Sharing the kinetic energy among the terms of the potential −0.25/r^(3/2) − 10/√r + 2r³ + r⁴ in two dimensions

In the continuum in two dimensions, H = −∇² + V(r) (ħ = 1, mass ½), with V(r) = −0.25/r^(3/2) − 10/√r + 2r³ + r⁴. Bound the lowest level E for |m| = 1, |m| = 2 and |m| = 4 by splitting H into four one-term problems. Errors, in brackets, are relative to the kinetic energy.

Bounds are rounded outwards (lower ones down, upper ones up), and the scaled levels ε are rounded down. Errors come from the printed numbers.

Give each term a share x of T = −∇². The lowest level of a sum is at least the sum of the lowest levels, which by scaling are 0.00390625ε/x³ for −0.25/r^(3/2), 10^(4/3) ε/x^(1/3) for −10/√r, 2^(2/5) x^(3/5) ε for 2r³ and x^(2/3) ε for r⁴. Each ε is the level for coefficients of unit size. It depends on λ, where the centrifugal term is (λ² − ¼)/r². Validated node counts bound ε from below. The best shares make ⟨T⟩ equal in the pieces' own ground states. Next, λ²/r² can have its own shares y, so that a piece's kinetic part is proportional to x(−d²/dr² − 1/(4r²)) + yλ²/r², and its own λ is λ√(y/x). The best y make the pieces agree on ⟨1/r²⟩ too. Moments are uncertified, as is a piece's slack, which is its energy in the true state minus its lowest level. Errors are measured from the middle of the true level's interval.

For |m| = 1, λ = 1, and the true level has −4.7546 < E < −4.7545, ⟨T⟩ ≈ 6.51 and ⟨1/r²⟩ ≈ 3.58. With ε = −0.0178006, −0.34284, 4.78991 and 5.39422, equal shares give −0.004 − 11.725 + 2.751 + 2.141, or E ≥ −6.84 (32%), and ⟨T⟩ ≈ 0.0534, 15.6, 6.60 and 5.71. Shares 0.0754, 0.4856, 0.265 and 0.174 give −0.162 − 9.397 + 2.849 + 1.681, or E ≥ −5.03 (4.2%), with ⟨T⟩ ≈ 6.45, 6.45, 6.45 and 6.44, and ⟨1/r²⟩ ≈ 4.83, 3.97, 3.08 and 2.97. With both kinds of share:
term | x | y | own λ | ε | level | ⟨1/r²⟩ | share of slack
−0.25/r^(3/2) | 0.02 | 0.106 | 2.3022 | −0.000303636 | −0.1483 | 3.65 | 8%
−10/√r | 0.36 | 0.579 | 1.2682 | −0.309598 | −9.3763 | 3.62 | 56%
2r³ | 0.36 | 0.194 | 0.73409 | 4.06909 | 2.9086 | 3.62 | 14%
r⁴ | 0.26 | 0.121 | 0.68219 | 4.36573 | 1.7784 | 3.62 | 22%
This sums to E ≥ −4.838 (1.3%), so y removes 70% of the error. The radial function r exp(−½(r/b)²) has ⟨H⟩ ≈ 2/b² − 0.226601/b^(3/2) − 9.19063/√b + 6.6467b³ + 6b⁴. At b = 0.559 that is 6.4004 − 0.5422 − 12.2925 + 1.1610 + 0.5859, so E ≤ −4.687 (1.0%). The radial function r exp(−½(r/b)^1.7) has ⟨H⟩ ≈ 1.41943/b² − 0.1837/b^(3/2) − 8.51516/√b + 11.5643b³ + 12.912b⁴. At b = 0.466 that is 6.5365 − 0.5775 − 12.4738 + 1.1702 + 0.6089, so E ≤ −4.735 (0.30%).

For |m| = 2, λ = 2, and the true level has 1.65643 < E < 1.65644, ⟨T⟩ ≈ 8.96 and ⟨1/r²⟩ ≈ 1.51. With ε = −0.000628446, −0.248875, 7.64711 and 8.92808, equal shares give −0.0002 − 8.511 + 4.392 + 3.543, or E ≥ −0.58 (25%), and ⟨T⟩ ≈ 0.00189, 11.3, 10.5 and 9.45. Shares 0.0301, 0.299, 0.3769 and 0.294 give −0.090 − 8.018 + 5.619 + 3.948, or E ≥ 1.45 (2.3%), with ⟨T⟩ ≈ 8.97, 8.94, 8.94 and 8.95, and ⟨1/r²⟩ ≈ 1.91, 1.71, 1.44 and 1.41. With both kinds of share:
term | x | y | own λ | ε | level | ⟨1/r²⟩
−0.25/r^(3/2) | 0.0051 | 0.0379 | 5.4521 | −0.00000276018 | −0.0813 | 1.51
−10/√r | 0.15 | 0.3651 | 3.1203 | −0.196269 | −7.9583 | 1.52
2r³ | 0.4549 | 0.342 | 1.7341 | 6.86715 | 5.6486 | 1.52
r⁴ | 0.39 | 0.255 | 1.6172 | 7.526 | 4.0174 | 1.52
This sums to E ≥ 1.626 (0.34%), so y removes 85% of the error. The radial function r² exp(−½(r/b)²) has ⟨H⟩ ≈ 3/b² − 0.141625/b^(3/2) − 8.041797/√b + 11.6317b³ + 12b⁴. At b = 0.579 that is 8.94879 − 0.32146 − 10.56851 + 2.25777 + 1.34864, so E ≤ 1.6653 (0.099%).

For |m| = 4, λ = 4, and the true level has 13.61921 < E < 13.61922, ⟨T⟩ ≈ 15.4 and ⟨1/r²⟩ ≈ 0.757. With ε = −0.0000155487, −0.170467, 13.8888 and 17.0776, equal shares give −4×10⁻⁶ − 5.83 + 7.98 + 6.78, or E ≥ 8.9 (31%), and ⟨T⟩ ≈ 0.0000466, 7.77, 19.1 and 18.1. Shares 0.0104, 0.15, 0.4326 and 0.407 give −0.054 − 6.912 + 11.085 + 9.379, or E ≥ 13.49 (0.84%), with ⟨T⟩ ≈ 15.6, 15.4, 15.4 and 15.4, and ⟨1/r²⟩ ≈ 0.896, 0.832, 0.753 and 0.739. With both kinds of share:
term | x | y | own λ | ε | level | ⟨1/r²⟩
−0.25/r^(3/2) | 0.0013 | 0.0119 | 12.102 | −0.0000000282567 | −0.05024 | 0.769
−10/√r | 0.057 | 0.173 | 6.9686 | −0.122419 | −6.85315 | 0.758
2r³ | 0.46 | 0.4271 | 3.8543 | 13.4147 | 11.10830 | 0.758
r⁴ | 0.4817 | 0.388 | 3.5899 | 15.3056 | 9.40520 | 0.757
This sums to E ≥ 13.6101 (0.059%), so y removes 93% of the error. The radial function r⁴ exp(−½(r/b)^2.2) has ⟨H⟩ ≈ 6.377924/b² − 0.102256/b^(3/2) − 7.32176/√b + 16.5961b³ + 18.2198b⁴. At b = 0.644 that is 15.37827 − 0.19786 − 9.12373 + 4.43265 + 3.13391, so E ≤ 13.6233 (0.027%).